Effective mass along ∇x from the ground state's density, in a simple cubic lattice with space group P4₁32

In the infinite continuum, H = −∇² + (∇²√ρ)/√ρ has ground state √ρ, where

ρ = 1 + 0.7 C₁ − 0.3 C₂
C₁ = cos x cos y cos z − sin x sin y sin z
C₂ = sin 2x sin y − sin 2x cos z + cyclic

For small k along ∇x the lowest band is φ|k|². Bound φ = m/m*, which is also a mean-field condensate's superfluid fraction at this density. “+ cyclic” adds the two images, under x → y → z → x, of all the terms before it in its sum.

Bounds and percentage ranges are rounded outwards (lower limits down, upper ones up). Percentages come from the printed numbers.

For periodic u, the state √ρ exp(iκ(x + u)) has energy κ²J, where J = ⟨ρ|∇(x + u)|²⟩ is a mean over the cell. The best u is exact to order κ², so φ = min J. Subdividing the cell proves 0.06 ≤ ρ ≤ 1.94, so φ ≥ 0.06. By Cauchy–Schwarz, any conserved current also gives a lower bound. A uniform one gives φ ≥ 1/⟨1/ρ⟩ ≥ 0.60, and straight streamlines (Leggett) the mean of each line's harmonic mean, φ ≥ 0.71. At fixed x, ρ averages to 1, so no u(x) improves on φ ≤ 1.

Any u has a residual r = ∇·ρ∇(x + u), and correcting it would lower J by exactly ⟨r (−∇·ρ∇)⁻¹ r⟩. Replacing ρ there by its extremes puts the minimum between J − R/0.06 and J − R/1.94, where R = ⟨r (−∇²)⁻¹ r⟩. These 24 waves are needed, with −∇²f = tf:

wave | t | mean square
f₁ = cos x sin y sin z + sin x cos y cos z | 3 | 1/4
f₂ = cos 2x sin y − cos 2x cos z | 5 | 1/2
f₃ = sin x sin 2y + cos x sin 2z | 5 | 1/2
f₄ = cos x cos y − sin x sin z | 2 | 1/2
f₅ = cos 2x cos y sin z | 6 | 1/8
f₆ = sin x cos 2y sin z + cos x cos y cos 2z | 6 | 1/4
f₇ = cos x sin 2y cos z − sin x sin y sin 2z | 6 | 1/4
f₈ = sin 2x cos 2y + sin 2x cos 2z | 8 | 1/2
f₉ = cos 3x cos y + sin 3x sin z | 10 | 1/2
f₁₀ = cos x cos 3y + sin x sin 3z | 10 | 1/2
f₁₁ = cos 3y sin z + cos y sin 3z | 10 | 1/2
f₁₂ = cos 2x sin 2y sin 2z | 12 | 1/8
f₁₃ = sin 3x cos 2y sin z − cos 3x cos y cos 2z | 14 | 1/4
f₁₄ = cos 3x sin 2y cos z + sin 3x sin y sin 2z | 14 | 1/4
f₁₅ = sin 2x sin 3y cos z + sin 2x sin y cos 3z | 14 | 1/4
f₁₆ = cos 2x cos 3y sin z − cos 2x cos y sin 3z | 14 | 1/4
f₁₇ = cos x cos 3y cos 2z − sin x cos 2y sin 3z | 14 | 1/4
f₁₈ = sin x sin 3y sin 2z + cos x sin 2y cos 3z | 14 | 1/4
f₁₉ = sin 4x | 16 | 1/2
f₂₀ = sin 4x sin y cos z | 18 | 1/8
f₂₁ = cos 3x cos 3y − sin 3x sin 3z | 18 | 1/2
f₂₂ = sin x cos 4y sin z − cos x cos y cos 4z | 18 | 1/4
f₂₃ = sin 4x cos 2y − sin 4x cos 2z | 20 | 1/2
f₂₄ = sin 2x cos 4y − sin 2x cos 4z | 20 | 1/2

∇x·∇C₁ = −f₁ and ∇x·∇C₂ = 2 f₂ + f₃. So u = 0 has r = −0.7 f₁ − 0.6 f₂ − 0.3 f₃ and R = 0.7²×(1/4)/3 + 0.6²×(1/2)/5 + 0.3²×(1/2)/5 ≈ 0.08583, giving −0.44 ≤ φ ≤ 0.96, which gains nothing from below. Next vary u in f₁, f₂ and f₃.

−∇·(C₁∇f₁) = f₈ + (3/2) f₁₂
−∇·(C₂∇f₁) = −f₅ − f₆ + f₉ − f₁₀ + f₁₁ − (3/2) f₁₃ − (3/2) f₁₄ − (3/2) f₁₅ + (3/2) f₁₆ + (3/2) f₁₇ + (3/2) f₁₈
−∇·(C₁∇f₂) = −(1/2) f₄ − f₆ + f₇ − (3/2) f₉ + 2 f₁₃ + 2 f₁₄
−∇·(C₂∇f₂) = −(1/4) f₄ + 3 f₅ + (3/2) f₇ − (5/4) f₉ + (5/4) f₁₀ − 6 f₁₂ + (7/2) f₁₄ − (7/2) f₁₆ + 4 f₁₉ − 9 f₂₀ + (9/4) f₂₁ − (5/2) f₂₃
−∇·(C₁∇f₃) = 2 f₅ + (3/2) f₁₁ + 2 f₁₅ − 2 f₁₆
−∇·(C₂∇f₃) = −(1/4) f₄ − (5/4) f₉ − (5/4) f₁₀ − 6 f₁₂ + (7/2) f₁₄ − (7/2) f₁₈ + (9/4) f₂₁ − (9/2) f₂₂ + (5/2) f₂₄

With coefficients c₁, c₂ and c₃, J = 1 + 0.35 c₁ + 0.6 c₂ + 0.3 c₃ + 0.75 c₁² + 2.5 c₂² + 2.5 c₃². Near its minimum, u = −0.23 f₁ − 0.12 f₂ − 0.06 f₃ has J ≈ 0.914 and
r = −0.01 f₁ − 0.0285 f₄ + 0.045 f₅ − 0.015 f₆ + 0.03 f₇ + 0.161 f₈ − 0.1275 f₉ + 0.0465 f₁₀ − 0.006 f₁₁ + 0.5655 f₁₂ + 0.2715 f₁₃ + 0.0825 f₁₄ + 0.1875 f₁₅ − 0.0615 f₁₆ − 0.1035 f₁₇ − 0.0405 f₁₈ − 0.144 f₁₉ + 0.324 f₂₀ − 0.1215 f₂₁ + 0.081 f₂₂ + 0.09 f₂₃ − 0.045 f₂₄.
Then R ≈ 0.0107 (its largest parts being 31% from f₁₂, 15% from f₈ and 12% from f₁₃), so 0.73 ≤ φ ≤ 0.91. The best u has the symmetry of ∇x·∇ρ, and all such waves up to a cutoff give:

symmetrized waves in u | J ≤ | φ ≥ | φ ≤ | width/(1 − φ) | time
6 with t ≤ 5 | 0.92 | 0.73 | 0.91 | 175% | 2 ms
14 with t ≤ 9 | 0.92 | 0.75 | 0.91 | 156% | 0.9 ms
31 with t ≤ 16 | 0.904 | 0.841 | 0.902 | 59% | 0.9 ms
72 with t ≤ 26 | 0.901 | 0.872 | 0.900 | 27% | 2 ms
161 with t ≤ 45 | 0.8981 | 0.8908 | 0.8979 | 6.9% | 4 ms
359 with t ≤ 77 | 0.8974 | 0.8957 | 0.8974 | 1.7% | 7 ms
483 with t ≤ 94 | 0.89730 | 0.89643 | 0.89728 | 0.83% | 11 ms

So 1.1144 ≤ m*/m ≤ 1.1156. The table's percentages take 1 − φ as 0.10272. Second order in ρ − 1 gives 1 − 0.08583, which is provably too high, by 16% to 18% of 1 − φ.

Changing the modulation gives:

ρ | second order | certified φ
1 + 0.35 C₁ − 0.15 C₂ | 0.979 | [0.977, 0.978]
1 + 0.7 C₁ | 0.959 | [0.956, 0.957]